Making a bootstrap see the offset charge of a Cooper-pair box with Josephson energy −cos φ + 0.5 cos 4φ

An island has H = 4(n − g)² + V in units of e²/2C, with V = −cos φ + 0.5 cos 4φ and offset charge g = 0.1. The phase has period 2π, and n = −i d/dφ counts Cooper pairs, with no cut-off. Bound the ground energy E₀.

Bounds, including those on the charging energy, ε and the shift, are rounded outwards (lower ones down, upper ones up). Gaps and percentages come from the printed numbers.

The charging energy is 4n² − 0.8n + 0.04. With u = exp(iφ), n − g has the same commutators as n, so squares alone can't prove more than the ground energy at g = 0. But charges are integers, which makes P = n(n − 1) nonnegative.

Subtracting
  0.3n(n − 1)
leaves the charging energy 3.7n² − 0.5n + 0.04, which is at least 0.0231 for all real n. Its offset can only raise the energy, so E₀ ≥ 0.0231 + min ε, where ε is the local energy of any exp F under 3.7n² + V. Take
  F = 0.21 cos φ − 0.01 cos 4φ
  ∂F = −0.21 sin φ + 0.04 sin 4φ
  ε = −0.084545 − 0.223 cos φ + 0.081585 cos 2φ + 0.03108 cos 3φ − 0.092 cos 4φ − 0.03108 cos 5φ + 0.00296 cos 8φ
A sum of squares proves ε ≥ −0.32, so E₀ ≥ −0.2969. On the charge states −1, 0, 1, 2,
  H = [4.84, −0.5, 0, 0; −0.5, 0.04, −0.5, 0; 0, −0.5, 3.24, −0.5; 0, 0, −0.5, 14.44],
and the vector (0.1, 1, 0.15, 0.01) gives E₀ ≤ −0.0859.

Level L imposes ⟨O†O⟩ ≥ 0 on products of up to L of V's exponentials, or up to L − 1 and one charge, and ⟨O†PO⟩ ≥ 0 on products of up to L − 1. The duals are checked exactly. The gap is the distance to the best upper bound, relative to the shift E₀(g) − E₀(0) ≈ 0.0353.

L | free moments | lower bound without P | with P | gap | seconds
1 | 10 | −0.264 | −0.256 | 4.7 | 0.02
2 | 32 | −0.12376 | −0.08880 | 0.011 | 0.05
3 | 56 | −0.123722231 | −0.088400328 | 2.5×10⁻⁶ | 0.2

A trial state with |n| ≤ 30 gives E₀ ≤ −0.088400239. At g = 0, the last bound without P and a similar trial state put E₀(0) in [−0.123722231, −0.123722229], so the shift lies in [0.035321901, 0.035321992]. At level 2 the heaviest term with P is about 0.76 O†PO, with O ≈ 1 − 0.1u⁻¹, rounded to tenths and without any smaller terms.

kept at level 2 (selected cases) | lower bound | part of the full gain
no P | −0.12376 | 0%
only ⟨P⟩ ≥ 0 | −0.10677 | 48.6%
everything | −0.08880 | 100%

The last optimum without P has ⟨n⟩ = g and ⟨n(n − 1)⟩ = −0.061, which no integer charge allows.

As the offset varies:

g | E₀, from level 2 and a trial state
0.2 | [0.01473, 0.01532]
0.3 | [0.17697, 0.17776]
0.4 | [0.36472, 0.36568]
0.5 | [0.4674, 0.4687]